Which solvable potential comes closest to a sum of two powers?

In the continuum in three dimensions, H = −∇² + V(r) (ħ = 1, mass ½), with V(r) = r^(5/2) + 0.2r. With n radial nodes, bound the levels (n = 1, ℓ = 0), (n = 0, ℓ = 2), (n = 1, ℓ = 1) and (n = 2, ℓ = 0) by pointwise comparison with solvable potentials. Errors, in brackets, are relative to the kinetic energy.

Bounds are rounded outwards (lower ones down, upper ones up). Errors and the gap come from the printed numbers.

Let U be V plus the centrifugal term. If U − W ≥ c everywhere, min–max puts each level above c plus W's level, and U − W ≤ c puts it below. Each c is proved in interval arithmetic, for rounded parameters. Only some of the forms tried are listed. On each side the last is the best, leaving aside any that barely improves on a simpler one. Errors are measured from the middle of the node count's interval.

For n = 1, ℓ = 0, U = r^(5/2) + 0.2r, and a validated node count gives 8.605 < E < 8.606, with a kinetic energy near 4.68.
- The oscillator form, W = s(s − 1)/r² + b²r², has the level b(4n + 2s + 1). With s = 1 and b = 1.29: W = 1.6641r² and U − W ≥ −0.704, tightest at r ≈ 1.6. Adding 1.29·7 ≈ 9.030 gives E ≥ 8.32 (6.1%).
- From below, the search found no gain from moving s away from 1 in the oscillator form.
- The trigonometric Rosen–Morse form, W = s(s − 1)α²/sin²(αr) − bα cot(αr), has the level −b²/(2n + 2s)² + α²(n + s)² inside a wall at π/α. With α = 1, s = 1.67 and b = 4.1: W = 1.1189/sin²(r) − 4.1 cot(r) and U − W ≤ 2.93, tightest at r ≈ 0.53 and 2.2. Adding 2.67² − (4.1/5.34)² ≈ 6.539 gives E ≤ 9.47 (18%).
The gap is 25%. This is how far the two best curves lie from U:
r | 0.24 | 0.52 | 1.7 | 2.1 | 2.6
probability inside r | 2% | 15% | 54% | 83% | 98%
oscillator, below | 0.68 | 0.55 | 0.003 | 0.18 | 0.87
trigonometric Rosen–Morse, above | 5.90 | 0.002 | 0.49 | 0.02 | 2.54

For n = 0, ℓ = 2, U = r^(5/2) + 0.2r + 6/r², and a validated node count gives 8.458 < E < 8.459, with a kinetic energy near 4.59.
- Oscillator, with s = 3 and b = 1.29: W = 6/r² + 1.6641r² and U − W ≥ −0.704, tightest at r ≈ 1.6. Adding 1.29·7 ≈ 9.030 gives E ≥ 8.32 (3.0%).
- Trigonometric Rosen–Morse, with α = 0.8, s = 3.81 and b = 8.44: W = 6.851904/sin²(0.8r) − 6.752 cot(0.8r) and U − W ≤ 0.503, tightest at r ≈ 1.2 and 2.0. Adding 3.048² − (8.44/7.62)² ≈ 8.064 gives E ≤ 8.57 (2.4%).

For n = 1, ℓ = 1, U = r^(5/2) + 0.2r + 2/r², and a validated node count gives 11.272 < E < 11.273, with a kinetic energy near 6.15.
- Oscillator, with s = 2 and b = 1.32: W = 2/r² + 1.7424r² and U − W ≥ −0.939, tightest at r ≈ 1.8. Adding 1.32·9 ≈ 11.880 gives E ≥ 10.94 (5.4%).
- Trigonometric Rosen–Morse, with α = 0.86, s = 2.68 and b = 6.56: W = 3.32997504/sin²(0.86r) − 5.6416 cot(0.86r) and U − W ≤ 2.479, tightest at r ≈ 0.75 and 2.3. Adding 3.1648² − (6.56/7.36)² ≈ 9.222 gives E ≤ 11.71 (7.1%).

For n = 2, ℓ = 0, U = r^(5/2) + 0.2r, and a validated node count gives 14.090 < E < 14.091, with a kinetic energy near 7.71.
- Oscillator, with s = 1 and b = 1.35: W = 1.8225r² and U − W ≥ −1.234, tightest at r ≈ 2.0. Adding 1.35·11 ≈ 14.850 gives E ≥ 13.61 (6.2%).
- Trigonometric Rosen–Morse, with α = 0.88, s = 1.83 and b = 5.9: W = 1.17623616/sin²(0.88r) − 5.192 cot(0.88r) and U − W ≤ 4.831, tightest at r ≈ 0.50 and 2.6. Adding 3.3704² − (5.9/7.66)² ≈ 10.766 gives E ≤ 15.60 (20%).

By these comparisons, the step from (n = 0, ℓ = 2) up to (n = 1, ℓ = 0) is between −0.3 and 1.2, which leaves their order open.